Effective mass along ∇z from the ground state's density, in a hexagonal lattice with space group P6₃mc

In the infinite continuum, H = −∇² + (∇²√ρ)/√ρ has ground state √ρ, where

ρ = 1 − 0.25 C₁ − 0.25 C₂
C₁ = [sin x − sin y − sin(x − y)] cos z
C₂ = [sin 2x − sin 2y − sin(2x − 2y)] sin z

The coordinates are the phases of the reciprocal basis vectors, in which ∇² = ∂x² + ∂x∂y + ∂y² + 1.5∂z². For small k along ∇z the lowest band is φ|k|². Bound φ = m/m*, which is also a mean-field condensate's superfluid fraction at this density.

Bounds are rounded outwards (lower ones down, upper ones up). Percentages come from the printed numbers.

For periodic u, the state √ρ exp(iκ(z + u)) has energy κ²J, where J = ⟨ρ|∇(z + u)|²⟩ is a mean over the cell. The best u is exact to order κ², so φ = min J/1.5. Subdividing the cell proves 0.08 ≤ ρ ≤ 1.92, so φ ≥ 0.08. By Cauchy–Schwarz, any conserved current also gives a lower bound. A uniform one gives φ ≥ 1/⟨1/ρ⟩ ≥ 0.87, and straight streamlines (Leggett) the mean of each line's harmonic mean, φ ≥ 0.89. At fixed z, ρ averages to 1, so no u(z) improves on φ ≤ 1.

Any u has a residual r = ∇·ρ∇(z + u), and correcting it would lower J by exactly ⟨r (−∇·ρ∇)⁻¹ r⟩. Replacing ρ there by its extremes puts the minimum between J − R/0.08 and J − R/1.92, where R = ⟨r (−∇²)⁻¹ r⟩. These 16 waves are needed, with −∇²f = tf:

wave | t | mean square
f₁ = [sin x − sin y − sin(x − y)] sin z | 2.5 | 3/4
f₂ = [sin 2x − sin 2y − sin(2x − 2y)] cos z | 5.5 | 3/4
f₃ = cos x + cos y + cos(x − y) | 1 | 3/2
f₄ = cos(2x − y) + cos(x − 2y) + cos(x + y) | 3 | 3/2
f₅ = sin 2z | 6 | 1/2
f₆ = cos(3x − 2y) + cos(3x − y) + cos(2x − 3y) + cos(2x + y) + cos(x − 3y) + cos(x + 2y) | 7 | 3
f₇ = [cos x + cos y + cos(x − y)] cos 2z | 7 | 3/4
f₈ = [cos x + cos y + cos(x − y)] sin 2z | 7 | 3/4
f₉ = cos 3x + cos 3y + cos(3x − 3y) | 9 | 3/2
f₁₀ = [cos(2x − y) + cos(x − 2y) + cos(x + y)] cos 2z | 9 | 3/4
f₁₁ = [cos(2x − y) + cos(x − 2y) + cos(x + y)] sin 2z | 9 | 3/4
f₁₂ = [cos 2x + cos 2y + cos(2x − 2y)] sin 2z | 10 | 3/4
f₁₃ = [cos(3x − 2y) + cos(3x − y) + cos(2x − 3y) + cos(2x + y) + cos(x − 3y) + cos(x + 2y)] cos 2z | 13 | 3/2
f₁₄ = [cos 3x + cos 3y + cos(3x − 3y)] cos 2z | 15 | 3/4
f₁₅ = [cos(4x − 2y) + cos(2x − 4y) + cos(2x + 2y)] sin 2z | 18 | 3/4
f₁₆ = [cos 4x + cos 4y + cos(4x − 4y)] sin 2z | 22 | 3/4

∇z·∇C₁ = −1.5 f₁ and ∇z·∇C₂ = 1.5 f₂. So u = 0 has r = 0.375 f₁ − 0.375 f₂ and R = 0.375²×(3/4)/2.5 + 0.375²×(3/4)/5.5 ≈ 0.061364, giving 0.488 ≤ φ ≤ 0.979, which gains nothing from below. Next vary u in f₁ and f₂.

−∇·(C₁∇f₁) = (9/4) f₅ − (7/4) f₈ + (9/4) f₁₁ − (5/4) f₁₂
−∇·(C₂∇f₁) = −(1/4) f₃ + (1/2) f₆ − (1/2) f₇ − (3/4) f₉ + (3/2) f₁₀ − (5/4) f₁₃ + (3/2) f₁₄
−∇·(C₁∇f₂) = (1/2) f₃ − (3/2) f₄ + (5/4) f₆ + (5/4) f₇ − (3/2) f₉ − 3 f₁₀ + 2 f₁₃ − (9/4) f₁₄
−∇·(C₂∇f₂) = (9/4) f₅ − (5/2) f₁₂ + (9/2) f₁₅ − (11/4) f₁₆

With coefficients c₁ and c₂, J = 1.5 − 0.5625 c₁ + 0.5625 c₂ + 1.875 c₁² + 4.125 c₂². Near its minimum, u = 0.15 f₁ − 0.07 f₂ has J ≈ 1.4387 and
r = 0.01 f₂ − 0.018125 f₃ + 0.02625 f₄ + 0.045 f₅ − 0.003125 f₆ − 0.040625 f₇ − 0.065625 f₈ − 0.001875 f₉ + 0.10875 f₁₀ + 0.084375 f₁₁ − 0.003125 f₁₂ − 0.081875 f₁₃ + 0.095625 f₁₄ − 0.07875 f₁₅ + 0.048125 f₁₆.
Then R ≈ 0.00481 (its largest parts being 20% from f₁₀, 16% from f₁₃ and 12% from f₁₁), so 0.919 ≤ φ ≤ 0.958. The best u has the symmetry of ∇z·∇ρ, and all such waves up to a cutoff give:

symmetrized waves in u | J/1.5 ≤ | φ ≥ | φ ≤ | width/(1 − φ) | time
7 with t ≤ 5.5 | 0.959 | 0.924 | 0.958 | 76% | 0.9 ms
17 with t ≤ 9 | 0.957 | 0.940 | 0.957 | 38% | 0.8 ms
41 with t ≤ 19 | 0.9556 | 0.9520 | 0.9554 | 7.6% | 1 ms
92 with t ≤ 34.5 | 0.95520 | 0.95465 | 0.95517 | 1.2% | 2 ms
206 with t ≤ 62.5 | 0.955132 | 0.955070 | 0.955129 | 0.13% | 4 ms
459 with t ≤ 110.5 | 0.9551225 | 0.9551174 | 0.9551223 | 0.011% | 12 ms
616 with t ≤ 135 | 0.9551219 | 0.9551199 | 0.9551219 | 0.0045% | 22 ms

So 1.0469867 ≤ m*/m ≤ 1.0469890. Second order in ρ − 1 gives 1 − 0.061364/1.5, which is provably too high, by about 8.8% of 1 − φ. Along ∇x, φ lies in [0.9716, 0.9718], so that direction is lighter.

Changing the modulation gives:

ρ | second order | certified φ
1 − 0.125 C₁ − 0.125 C₂ | 0.9898 | [0.9895, 0.9896]
1 − 0.25 C₂ | 0.9872 | [0.9867, 0.9868]
1 − 0.25 C₁ | 0.9719 | [0.9704, 0.9705]